Two-electron density-matrix bounds for triplet Ni₂, (18e, 11o)

The bond length is set to 2.15 Å. H is the Coulomb Hamiltonian of 18 electrons in the 11 natural orbitals of a ³B₁g CASSCF/cc-pVDZ solution, with 19 inner orbitals (6 ag, 2 b₂g, 2 b₃g, 5 b₁u, 2 b₂u, 2 b₃u) kept full. This finite model is defined by its integrals in double precision, and its lower bounds say nothing about the continuum.

Orbitals (D2h labels; main atomic weights):
1 (b₁u): σ*; Ni 3d 98%
2 (b₂u), 3 (b₃u): π; Ni 3d 100%
4 (b₂g), 5 (b₃g): π*; Ni 3d 100%
6 (ag): σ; Ni 4s 98%
7 (ag), 8 (b₁g): δ; Ni 3d 100%
9 (au), 10 (b₁u): δ*; Ni 3d 100%
11 (b₁u): σ*; Ni 4s 98%

The determinant Φ with occupations |22222222110⟩ and unpaired spins up lies at −3013.3273 hartree. E is H's lowest triplet eigenvalue, in millihartree (mEh) from there, and −E will be called the correlation energy. How closely does each positivity condition bound E, and what does it forbid?

Energy bounds are rounded outwards (lower ones down, upper ones up). The gaps and percentages that follow come from the printed numbers, and are rounded down where marked ≥.

⟨H⟩ is linear in the one- and two-electron density matrices (the moments), so its minimum under conditions that every state obeys is a lower bound, here certified in interval arithmetic. The minimizing moments are called the optimum. With annihilators a, occupations n = a†a and their total N, ⟨B†B⟩ ≥ 0 for any linear combination B of monomials aa (D), a†a† (Q) or a†a (G). For aaa (T1) or a†aa (T2), the three-electron terms cancel in ⟨B†B + BB†⟩ ≥ 0. With S_z = S = 1, the sum rules are ⟨X(N↑ − 10)⟩ = ⟨X(N↓ − 8)⟩ = ⟨XS₊⟩ = 0 for X = 1 or a†a. They fix 45 ↑↑, 80 ↑↓ and 28 ↓↓ electron pairs, and 0, 3 and 3 hole pairs. The 1,467 distinct moments fill blocks of these sizes.
operators | Ag | B₁g | B₂g | B₃g | Au | B₁u | B₂u | B₃u
D, Q, ΔS_z = 0 | 19 | 14 | 14 | 14 | 14 | 18 | 14 | 14
D, Q, ΔS_z = ±1 | 4 | 7 | 7 | 7 | 7 | 9 | 7 | 7
G, ΔS_z = 0 | 38 | 28 | 28 | 28 | 28 | 36 | 28 | 28
G, ΔS_z = ±1 | 19 | 14 | 14 | 14 | 14 | 18 | 14 | 14
T1, ΔS_z = ±1/2 | 77 | 76 | 76 | 76 | 76 | 72 | 76 | 76
T1, ΔS_z = ±3/2 | 19 | 22 | 22 | 22 | 22 | 14 | 22 | 22
T2, ΔS_z = ±1/2 | 253 | 239 | 239 | 239 | 239 | 249 | 239 | 239
T2, ΔS_z = ±3/2 | 77 | 76 | 76 | 76 | 76 | 72 | 76 | 76

H couples Φ by V = 338 mEh to a function with occupations |22222211220⟩ that lies Δ = 32 above it, so those two alone reach about Δ/2 − √(V² + Δ²/4) = −322. Full CI (189 ³B₁g functions) gives a state Ψ with the leading weights |22222222110⟩ 0.508, |22222211220⟩ 0.457, |22222022112⟩ 0.013, |22222011222⟩ 0.013, |22222121211⟩ 0.0025, |22222112121⟩ 0.0025 and occupations 1.999, 1.999, 1.999, 1.998, 1.998, 1.943, 1.528, 1.528, 1.475, 1.475, 0.058. With such a weight, Φ may lie well above the Hartree–Fock determinant, which would make relative gaps look smaller. Another triplet lies only about 0.39 mEh higher, so an optimum may resemble a mixture of states more than Ψ. Ψ proves E ≤ −332.1706 and is numerically exact, so a lower bound's gap to that is its own slack. Among cheaper upper bounds, CISD (45 functions) gives −325.4 and CISDT (141 functions) gives −325.5, with excitations counted by orbital occupations.

In the ladder, Pauli caps each spin orbital at one electron. An eigenvalue is the least value of a condition's mean square over B with coefficients of norm 1, and the last column has those below −10⁻⁵ of the next two conditions, at each optimum.
conditions | E ≥ | gap | gap over −E | seconds | eigenvalues
D | −47421 | 47088.8294 | 14176% | 1.5 | Q −4.0, G −36
D+Pauli | −39467 | 39134.8294 | 11782% | 1.5 | Q −1.0, G −16
DQ | −1242 | 909.8294 | 274% | 1.7 | G −0.71, T1 −0.26
DG | −475.5 | 143.3294 | 43% | 2.0 | Q −0.29, T1 −0.26
DQG | −333.044 | 0.8734 | 0.26% | 3.2 | T1 −0.0068, T2 −0.015
DQG+T1 | −332.661 | 0.4904 | 0.15% | 6.2 | T2 −0.0048
DQG+T2 | −332.2204 | 0.0498 | 0.015% | 52 | T1 −0.00009
DQG+T1+T2 | −332.2150 | 0.0444 | 0.013% | 46 | –

D alone lets orbital 7 [δ] hold 4.50 electrons, and Pauli closes 17% of the D gap.

The D+Pauli optimum violates Q, for example on orbitals 6 [σ] and 7 [δ]. For B = a†₆↑a†₇↑, B†B = (1−n₆↑)(1−n₇↑) = 1 − n₆↑ − n₇↑ + n₆↑n₇↑ has the rounded mean 0.000 in Ψ, but −1.000 in that optimum. In all, Q closes 98% of the D+Pauli gap. Imposing this inequality alone gives E ≥ −39399, or 0.2% of the gain from Q. All of Q on these 2 orbitals gives E ≥ −39385, or 0.2% of that gain.

The DQ optimum violates G, for example on orbitals 7, 8 [δ] and 9, 10 [δ*]. Take B₁ = a†₇↑a₈↓ and B₂ = a†₁₀↑a₉↓.
rounded mean of | Ψ | DQ
B₁†B₁ = (1−n₇↑)n₈↓ = n₈↓ − n₇↑n₈↓ | 0.001 | 0.130
B₂†B₂ = n₉↓(1−n₁₀↑) = n₉↓ − n₉↓n₁₀↑ | 0.001 | 0.121
B₁†B₂ = a†₈↓a₇↑a†₁₀↑a₉↓ = a†₈↓a†₁₀↑a₉↓a₇↑ | −0.001 | −0.374
In the last column the cross term's size exceeds the Cauchy–Schwarz limit √(0.130×0.121) = 0.125. For B = B₁ + B₂, ⟨B†B⟩ = 0.130 + 0.121 − 2×0.374 = −0.497, against 0.000 in Ψ. In all, G closes 99.9% of the DQ gap. Imposing this 2×2 block alone gains next to nothing. All of G on these 4 orbitals gives E ≥ −1227, or 1.7% of the gain from G.

The DG optimum violates Q, for example on orbitals 6 [σ] and 11 [σ*]. For B = a†₆↓a†₁₁↑, B†B = (1−n₆↓)(1−n₁₁↑) = 1 − n₆↓ − n₁₁↑ + n₆↓n₁₁↑ has the rounded mean 0.000 in Ψ, but −0.103 in that optimum. In all, Q closes 99.4% of the DG gap. Imposing this inequality alone gives E ≥ −469.4, or 4.3% of the gain from Q. All of Q on these 2 orbitals gives E ≥ −464.8, or 7.5% of that gain.

The DQG optimum violates T1, for example on orbitals 6 [σ], 8 [δ] and 11 [σ*]. For B = a₁₁↓a₈↓a₆↓ (braces are anticommutators), {B†, B} = n₆↓n₈↓n₁₁↓ + (1−n₆↓)(1−n₈↓)(1−n₁₁↓) = 1 − n₆↓ − n₈↓ − n₁₁↓ + n₆↓n₈↓ + n₆↓n₁₁↓ + n₈↓n₁₁↓ has the mean 0.001 in Ψ, but −0.006 in that optimum. In all, T1 closes 44% of the DQG gap. Imposing this inequality alone gives E ≥ −333.031, or 3.4% of the gain from T1. All of T1 on these 3 orbitals gives E ≥ −332.862, or 48% of that gain.

The DQG optimum violates T2, for example on orbitals 6 [σ], 10 [δ*] and 11 [σ*]. For B = a†₁₀↓a₁₁↓a₆↑, {B†, B} = n₆↑(1−n₁₀↓)n₁₁↓ + (1−n₆↑)n₁₀↓(1−n₁₁↓) = n₁₀↓ − n₆↑n₁₀↓ + n₆↑n₁₁↓ − n₁₀↓n₁₁↓ has the rounded mean 0.000 in Ψ, but −0.007 in that optimum. In all, T2 closes 94% of the DQG gap. Imposing this inequality alone gives E ≥ −333.041, or 0.4% of the gain from T2. All of T2 on these 3 orbitals gives E ≥ −333.014, or 3.6% of that gain.

The DQG+T1 optimum violates T2, for example on orbitals 6 [σ], 10 [δ*] and 11 [σ*]. For B = a†₁₀↓a₁₁↑a₆↓, {B†, B} = n₆↓(1−n₁₀↓)n₁₁↑ + (1−n₆↓)n₁₀↓(1−n₁₁↑) = n₁₀↓ − n₆↓n₁₀↓ + n₆↓n₁₁↑ − n₁₀↓n₁₁↑ has the mean 0.0004 in Ψ, but −0.0019 in that optimum. In all, T2 closes 91% of the DQG+T1 gap. Imposing this inequality alone gains next to nothing. All of T2 on these 3 orbitals gives E ≥ −332.656, or 1.1% of the gain from T2.

The optima's moments, here and above, are uncertified. In this selection, n with no arrow counts both spins, and S is an orbital's spin.
rounded mean of | Ψ | DQG+T1+T2 | DQG+T1 | DQG | DQ
n₁ | 1.999 | 1.999 | 1.999 | 1.999 | 2.000
n₂, n₃ | 1.999 | 1.999 | 1.995 | 1.992 | 1.756
n₄, n₅ | 1.998 | 1.997 | 1.990 | 1.983 | 1.742
n₆ | 1.943 | 1.943 | 1.942 | 1.941 | 2.000
n₇, n₈ | 1.528 | 1.529 | 1.544 | 1.549 | 1.253
n₉, n₁₀ | 1.475 | 1.475 | 1.468 | 1.470 | 1.249
n₁₁ | 0.058 | 0.059 | 0.066 | 0.075 | 2.000
a†₁₁↑a†₁₁↓a₆↓a₆↑ | −0.159 | −0.159 | −0.157 | −0.156 | 0.000
a†₁₁↑a†₁₁↓a₁↓a₁↑ | −0.016 | −0.016 | −0.017 | −0.015 | 0.000
a†₁₁↑a†₁₁↓a₄↓a₄↑ | −0.006 | −0.007 | −0.011 | −0.014 | 0.000
S₉·S₁₀ | 0.131 | 0.130 | 0.131 | 0.127 | 0.218
S₇·S₈ | 0.117 | 0.117 | 0.113 | 0.111 | 0.216

So −332.2150 ≤ E ≤ −332.1706. CISD provably holds at least 325.4/333.044 ≥ 97.7% of the correlation energy by DQG, and 325.4/332.2150 ≥ 97.9% by DQG+T1+T2.